Magnetization steps of spins 1/2 on a ring of 24 with second-neighbour bonds

All 24 sites have spin s = 1/2. H = Σ J Sᵢ·Sⱼ over 48 bonds:
J = 3 on the path 1–2–…–24, 1–24
J = 2 on 1–3, 1–23, 2–4, 2–24, 3–5, 4–6, 5–7, 6–8, 7–9, 8–10, 9–11, 10–12, 11–13, 12–14, 13–15, 14–16, 15–17, 16–18, 17–19, 18–20, 19–21, 20–22, 21–23, 22–24
Bound the lowest energy E(S) of each total spin. With M the total Sᶻ, which M are provably the ground state's in H − hM?

Bounds on E(S) are rounded outwards (lower ones down, upper ones up), and the largest ε is rounded up. Gaps, steps and percentages come from the printed numbers.

The polarized state has E(12) = 24×0.75 + 24×0.5 = 30. A magnon Σ uᵢS⁻ᵢ lowers this by ε if εuᵢ = Σⱼ J sⱼ(uᵢ − uⱼ). Here Σⱼ J sⱼ is 5 on every site, which leads to ε(ε − 9/2)²(ε − 6)(ε − 7)²(ε − 15/2)²(ε² − 8ε + 37/4)²(ε² − 10ε + 41/2)²(ε⁴ − 20ε³ + 135ε² − 323ε + 1633/16)² = 0. The largest ε is the top root of ε⁴ − 20ε³ + 135ε² − 323ε + 1633/16, just under 7.5086 (2-fold). Magnons are bosons whose hard cores and SᶻSᶻ repulsion (J > 0) only raise the energy, so E(12 − k) ≥ 30 − 7.5086k, and ε is the saturation field.

For S = 4, split H − M into solvable pieces and their symmetry images, whose minima add up to a lower bound. S(A) sums the spins on the sites A, and a ⊗ b → c gives the sizes of two spins and of their sum. M′ is a piece's own M:
  0.5 S₁·S₃ − 0.5M′ is least at 1/2 ⊗ 1/2 → 0: 0.5×(−0.75) − 0.5×0 = −0.375 [24 images]
  0.75 S(1,2,3)² is least at spin 1/2: 0.75×0.75 = 0.5625 [24 images]
Bonds in several pieces get their full J: 2×1.5 = 3 on 1–2; 1.5 + 0.5 = 2 on 1–3 (and bonds equivalent by symmetry). The pieces' fields total 2×0.5 = 1 on every site. Subtract the squares' s(s+1) terms, 40.5. The sum is −24×0.375 + 24×0.5625 − 40.5 = −36, so at M = S, E(S) ≥ −36 + S.

A moment bound minimizes ⟨H⟩ requiring only ⟨O†O⟩ ≥ 0 for spin polynomials O of a given degree (at degree 3, scalars and vectors on connected sites), and that S² acts as S(S+1) in the moments used. From degree 2 it also uses two facts about a sector's lowest state: ⟨[H, Sᵢ·Sⱼ×Sₖ]⟩ = 0, and ⟨[O, [H, O]]⟩ ≥ 0 for O = Σ c Sᵢ·Sⱼ. At S = 4 the sizes are 12 (<0.1 s), 774 (3 s) and 1923 (13 s) moments. Certified bounds on E(S), with the pieces retuned for each S:
S | multiplets | magnons ≥ | pieces ≥ | degree 1 ≥ | degree 2 ≥ | degree 3 ≥ | trial ≤
11 | 23 | 22.491 | 22.250 | −3.857 | 21.803 | 22.417 | 22.492
10 | 252 | 14.982 | 14.500 | −10.740 | 13.868 | 14.845 | 15.009
9 | 1748 | 7.474 | 6.750 | −16.997 | 6.307 | 7.499 | 7.851
8 | 8602 | −0.035 | −1.000 | −22.628 | −0.720 | 0.580 | 1.070
7 | 31,878 | −7.543 | −8.750 | −27.634 | −6.997 | −5.788 | −5.139
6 | 92,092 | −15.052 | −16.500 | −32.014 | −12.537 | −11.593 | −10.769
5 | 211,508 | −22.561 | −24.250 | −35.768 | −17.360 | −16.723 | −16.107
4 | 389,367 | −30.069 | −32.000 | −38.897 | −21.422 | −20.750 | −20.296
3 | 572,033 | −37.578 | −33.000 | −41.399 | −24.617 | −23.647 | −22.589
2 | 653,752 | −45.086 | −33.000 | −43.277 | −26.904 | −25.936 | −24.780
1 | 534,888 | −52.595 | −33.000 | −44.528 | −28.206 | −27.564 | −26.707
0 | 208,012 | −60.104 | −33.000 | −45.154 | −28.677 | −28.269 | −28.139

Relative to the spectrum's width, about 30 + 28.139 = 58.139, the worst gaps to the trial energies are 55% for magnons (at S = 0), 20% for pieces (at S = 4), 45% for degree 1 (at S = 11), 3.7% for degree 2 (at S = 2) and 2.0% for degree 3 (at S = 2).

M = S is lowest wherever its trial energy − hS is below the lower bound − hS′ of every other spin S′. That proves these steps below saturation:
  M = 0 between h = 0 and −27.564 + 28.139 = 0.575
  M = 4 between h = −20.296 + 23.647 = 3.351 and −16.723 + 20.296 = 3.573
The widest of these, at M = 0, spans 7.7% of the saturation field. The table leaves M = 1, 2, 3, 5, 6, 7, 8, 9, 10 and 11 undecided.